When does the finite-range well (1 − r)/√r first bind in the s wave? Pointwise and averaged bounds

Take H = −∇² − g v(r) (ħ = 1, mass ½) in the continuum in three dimensions, with v(r) = (1 − r)/√r for r < 1 and v = 0 beyond. Bound states with ℓ = 0 appear at g = g₁, g₂, …. Write the radial function at zero energy as f, and bound g₁ by iterating from f₀ = 1 − r²/3. Compare the start 1 − r⁴/5, and the case of ℓ = 1.

Bounds are rounded outwards (lower ones down, upper ones up), and Temple's parameter ρ is rounded down. Errors and gaps come from the printed numbers.

Let h = Gf be the bounded solution of −h″ − 2h′/r = v f on r ≤ 1 with h′(1) = −h(1), which joins on to the radial function 1/r outside. G has a positive kernel and eigenvalues 1/gⱼ, so g₁ lies between the extremes of f/Gf for any positive f (Collatz–Wielandt). Put fₙ₊₁ = Gfₙ.

v f₀ = 1/√r − √r − r^(3/2)/3 + r^(5/2)/3
f₁ = 232/945 − 4r^(3/2)/15 + 4r^(5/2)/35 + 4r^(7/2)/189 − 4r^(9/2)/297
f₀/f₁ has its minimum 1/(232/945) = 945/232 ≈ 4.0733 at r = 0, and has its maximum (2/3)/(1048/10395) = 3465/524 ≈ 6.6126 at r = 1.
v f₁ = 232/(945√r) − 232√r/945 − 4r/15 + 8r²/21 − 88r³/945 − 8r⁴/231 + 4r⁵/297
f₂ = 7694/155925 − 928r^(3/2)/14175 + 928r^(5/2)/33075 + r³/45 − 2r⁴/105 + 44r⁵/14175 + 4r⁶/4851 − r⁷/4158
f₁/f₂ has its minimum (232/945)/(7694/155925) = 19140/3847 ≈ 4.9753 at r = 0, and has its maximum (1048/10395)/(41033/2182950) = 220080/41033 ≈ 5.3635 at r = 1. Then f₃ and f₄ are found in the same way, but not written out.

G is symmetric, so aᵢ₊ⱼ = ∫₀¹ r² v fᵢ fⱼ dr depends only on i + j, and each aₖ/aₖ₊₁ is a Rayleigh quotient above g₁.
a₀ = 2/5 − 2/7 − 4/27 + 4/33 + 2/117 − 2/135 = 12112/135135 ≈ 0.08962889
a₁ = 331607/19646550 ≈ 0.01687864, a₀/a₁ = 22891680/4310891 ≈ 5.310197
a₂ ≈ 0.0032269394, a₁/a₂ ≈ 5.230541
a₃ ≈ 0.00061840873, a₂/a₃ ≈ 5.218134
a₄ ≈ 0.00011855821, a₃/a₄ ≈ 5.216077

Temple's inequality needs a number ρ ≤ g₂. Here Tr G = ∫₀¹ r v dr = 4/15 ≈ 0.26667, so g₁ ≤ a₁/a₂ ≤ 5.231 gives g₂ ≥ 1/(4/15 − 1/5.231) ≥ 13.2. With ρ = 13.2, g₁ ≥ (ρaₖ₊₁ − aₖ)/(ρaₖ₊₂ − aₖ₊₁) if the numerator is positive, and k = 0 gives about 0.133169/0.0257170. The row for fₙ gives the extremes of fₙ₋₁/fₙ, and then Temple's lower and Rayleigh's upper bound from the unrounded moments up to a₂ₙ, each pair with its relative gap.

iterate | least ratio | greatest | gap/g₁ | Temple | Rayleigh | gap/g₁
f₁ | 4.07 | 6.62 | 49% | 5.178 | 5.231 | 1.0%
f₂ | 4.97 | 5.37 | 7.7% | 5.21473 | 5.21608 | 0.026%
f₃ | 5.169 | 5.238 | 1.3% | 5.215630 | 5.215670 | 0.00077%
f₄ | 5.2074 | 5.2194 | 0.23% | 5.21565617 | 5.21565732 | 0.000022%

A validated node count gives 5.215656956 < g₁ < 5.215656957, and g₂ ≈ 30.43. Measured from the middle of that interval, the last step divided the least ratio's error by 5.7 and Rayleigh's by 36. Knowing g₂ ≥ 30.4 would raise Temple's bound at f₂ to 5.2156508, and cut its error from 0.018% to 0.00012%.

Starting instead from f₀ = 1 − r⁴/5:
v f₀ = 1/√r − √r − r^(7/2)/5 + r^(9/2)/5
f₁ = 112/429 − 4r^(3/2)/15 + 4r^(5/2)/35 + 4r^(11/2)/715 − 4r^(13/2)/975
f₀/f₁ has its minimum 1/(112/429) = 429/112 ≈ 3.8304 at r = 0, and has its maximum (4/5)/(752/6825) = 1365/188 ≈ 7.2606 at r = 1.
v f₁ = 112/(429√r) − 112√r/429 − 4r/15 + 8r²/21 − 4r³/35 + 4r⁵/715 − 8r⁶/825 + 4r⁷/975
f₂ = 653/12285 − 448r^(3/2)/6435 + 64r^(5/2)/2145 + r³/45 − 2r⁴/105 + 2r⁵/525 − r⁷/10010 + r⁸/7425 − 2r⁹/43875
f₁/f₂ has its minimum (112/429)/(653/12285) = 35280/7183 ≈ 4.9116 at r = 0, and has its maximum (752/6825)/(12497/614250) = 67680/12497 ≈ 5.4157 at r = 1.
a₀ = 2/5 − 2/7 − 4/65 + 4/75 + 2/525 − 2/575 = 5568/52325 ≈ 0.1064118
a₁ = 78887/3992625 ≈ 0.01975818, a₀/a₁ = 9771840/1814401 ≈ 5.385711
a₂ ≈ 0.0037695283, a₁/a₂ ≈ 5.241552
So a₁/a₂ gives g₁ ≤ 5.242, an error of 0.51% instead of 0.29%, and f₁/f₂ lies between 4.91 and 5.42, a gap of 9.8% instead of 7.7%.

For ℓ = 1, the radial function is r f, −h″ − 4h′/r = v f with h′(1) = −3h(1), and aᵢ₊ⱼ = ∫₀¹ r⁴ v fᵢ fⱼ dr. From f₀ = 1 − 3r²/5:
v f₀ = 1/√r − √r − 3r^(3/2)/5 + 3r^(5/2)/5
f₁ = 8/105 − 4r^(3/2)/27 + 4r^(5/2)/55 + 12r^(7/2)/455 − 4r^(9/2)/225
f₀/f₁ has its minimum 1/(8/105) = 105/8 = 13.125 at r = 0, and has its maximum (2/5)/(904/96525) = 19305/452 ≈ 42.710 at r = 1.
v f₁ = 8/(105√r) − 8√r/105 − 4r/27 + 328r²/1485 − 232r³/5005 − 904r⁴/20475 + 4r⁵/225
f₂ = 24454/6081075 − 32r^(3/2)/2835 + 32r^(5/2)/5775 + 2r³/243 − 82r⁴/10395 + 29r⁵/25025 + 452r⁶/552825 − 2r⁷/7875
f₁/f₂ has its minimum (8/105)/(24454/6081075) = 231660/12227 ≈ 18.947 at r = 0, and has its maximum (904/96525)/(1147/3378375) = 31640/1147 ≈ 27.585 at r = 1.
a₀ = 2/9 − 2/11 − 12/65 + 4/25 + 18/425 − 18/475 = 210416/10392525 ≈ 0.02024686
a₁ = 15557/20270250 ≈ 0.0007674794, a₀/a₁ = 132562080/5024911 ≈ 26.38098
a₂ ≈ 0.000031068117, a₁/a₂ ≈ 24.70312
a₃ ≈ 1.2841152×10⁻⁶, a₂/a₃ ≈ 24.19418
a₄ ≈ 5.3455069×10⁻⁸, a₃/a₄ ≈ 24.02233
Tr G² = 28/13365 ≈ 0.0020950 and g₁ ≤ a₁/a₂ ≤ 24.71 allow ρ = 46.7. Temple's quotient at f₂ is about 0.0000289001/(1.21224×10⁻⁶), so the moments give 23.840 ≤ g₁ ≤ 24.023, while f₁/f₂ lies between 18.9 and 27.6. These gaps are 0.76% and 36% of the node count's g₁ ≈ 23.93.